Bounds on ground-state correlations in the spinless t–V model on a two-dimensional net with hexagons and five sites per cell at n = 1/2

Spinless fermions move on an infinite two-dimensional lattice with sites A, B, C, D and E in each cell. Each cell's bonds, with the far end's cell offset in brackets, are of four types:
  α: A–E, A–E(1,1)
  β: B–C, C–D
  γ: B–E, D–E(1,1)
  δ: A–E(1,0)
Coordination numbers are 3 for A, 2 for B, C and D, and 5 for E.

  H = Σ_bonds [−t T_ij + V q_i q_j],

with T_ij = c†_i c_j + h.c. and q_i = n_i − ½. Here t = 1 and V = 1. There are n = 1/2 fermions per site, or 5/2 per cell, and e is the ground-state energy per site. What can be proved about ⟨q(B00) q(C00)⟩ and ⟨T(A00,E00)⟩ and about other local means, in any ground state averaged over the translations and point symmetries of H? Sites are named by position, so B10 is site B of cell (1,0).

Bounds and proved ranges are rounded outwards (lower ends down, upper ends up). Percentages and ratios come from the printed numbers.

Averaging also over the particle–hole symmetry changes none of the means bounded here. The state's expectation values (moments) have the given density, and obey four more kinds of constraint. Minimizing and maximizing a mean over all symmetric moments that do so is a semidefinite program, whose dual certifies the range.

Positivity: ⟨O†O⟩ ≥ 0 for every O on one bond, and for all linear combinations of the following. Operators are taken from windows: those of radius 0 to 4, counted in bonds, around the site C00 hold 1, 3, 5, 12 and 22 sites. The largest supplies c_i. That of radius 3 supplies n_i; c†_i c_j; c_i c_j; q_i c_j; q_i c_l. Here a pair i, j is a bond; l is two bonds from i. Adjoints are included. Positivity is also imposed for all O on the sites A00 B00 C00 D00 A01 E11. These involve 796 moments and give e ≥ −0.8368.

Energy: a ground state lies below every trial state. Uncorrelated sites, filled at random, have energy 0. A Hartree–Fock state in a tripled cell (densities that differ by up to 0.39 on equivalent sites) gives e ≤ −0.7949. Separate strips holding 13/14 of the bonds, in matrix-product states of bond dimension 50, give e ≤ −0.7814. So the moments' energy is held below −0.7949.

Stationarity: ⟨[H, O]⟩ = 0 for every number-conserving O. A search among O of low degree gave ten independent equations with no new moments, raising the bound to −0.8367.

Stability: the state is a ground state of H − μN for some chemical potential μ, so ⟨O†[H − μN, O]⟩ ≥ 0. This is imposed for linear combinations of one-site operators from the window of radius 3. Particle–hole symmetry allows μ = 0, so they may add or remove particles. For Hermitian O it is the sum rule ⟨[O, [H, O]]⟩ ≥ 0:
  O = q(B00) gives ⟨T(B00,C00)⟩ + ⟨T(B00,E00)⟩ ≥ 0.

The table has the proved ranges as constraints are added, and then as some are weakened again.
constraints | ⟨q(B00) q(C00)⟩ | ⟨T(A00,E00)⟩ | seconds
single bonds and energy | −0.250 to 0.250 | −1.000 to 1.000 | <0.1
positivity and energy | −0.206 to −0.074 | 0.164 to 0.584 | 2
+ stationarity | −0.173 to −0.092 | 0.173 to 0.570 | 2
+ stability | −0.173 to −0.101 | 0.173 to 0.570 | 2
no energy ceiling | −0.214 to −0.083 | −0.059 to 0.609 | 2
no energy ceiling and no stability | −0.250 to 0.250 | −0.654 to 0.654 | 2
For ⟨q(B00) q(C00)⟩, stationarity narrows the range by 39%, and stability then narrows it by 11%. With no ceiling it is 1.8 times as wide, and there stability cuts 74% of the range. For ⟨T(A00,E00)⟩, stationarity narrows the range by 5.5%. With no ceiling it is 1.7 times as wide, and there stability cuts 49% of the range.

With all constraints, the proved ranges are these, beside uncertified values.
mean | bonds apart | proved range | best trial state
⟨T(A00,E00)⟩ | 1 | 0.173 to 0.570 | 0.451
⟨T(A00,E10)⟩ | 1 | 0.030 to 0.728 | 0.380
⟨T(B00,E00)⟩ | 1 | 0.172 to 0.533 | 0.411
⟨T(B00,C00)⟩ | 1 | 0.554 to 0.687 | 0.674
⟨q(B00) q(C00)⟩ | 1 | −0.173 to −0.101 | −0.127
⟨q(B00) q(E00)⟩ | 1 | −0.141 to −0.006 | −0.055
⟨q(A00) q(E00)⟩ | 1 | −0.186 to 0.004 | −0.061
⟨q(A00) q(E10)⟩ | 1 | −0.201 to 0.059 | −0.039
⟨q(A00) q(B11)⟩ | 2 | −0.121 to 0.163 | 0.017
⟨q(E00) q(E11)⟩ | 2 | −0.090 to 0.156 | 0.005
⟨q(C00) q(E00)⟩ | 2 | −0.020 to 0.076 | 0.005
⟨q(D00) q(A01)⟩ | 2 | −0.124 to 0.157 | 0.004
⟨q(B00) q(D00)⟩ | 2 | −0.014 to 0.099 | 0.019
⟨q(A00) q(A11)⟩ | 2 | −0.174 to 0.216 | 0.022
⟨q(A00) q(B00)⟩ | 2 | −0.108 to 0.154 | 0.019
⟨q(A00) q(A01)⟩ | 2 | −0.160 to 0.212 | −0.011

The ranges prove, for instance, ⟨T(B00,C00)⟩ > ⟨T(B00,E00)⟩. The energy itself is known to 5.3% of the 0.7949 gained over the uncorrelated sites: −0.8367 ≤ e ≤ −0.7949.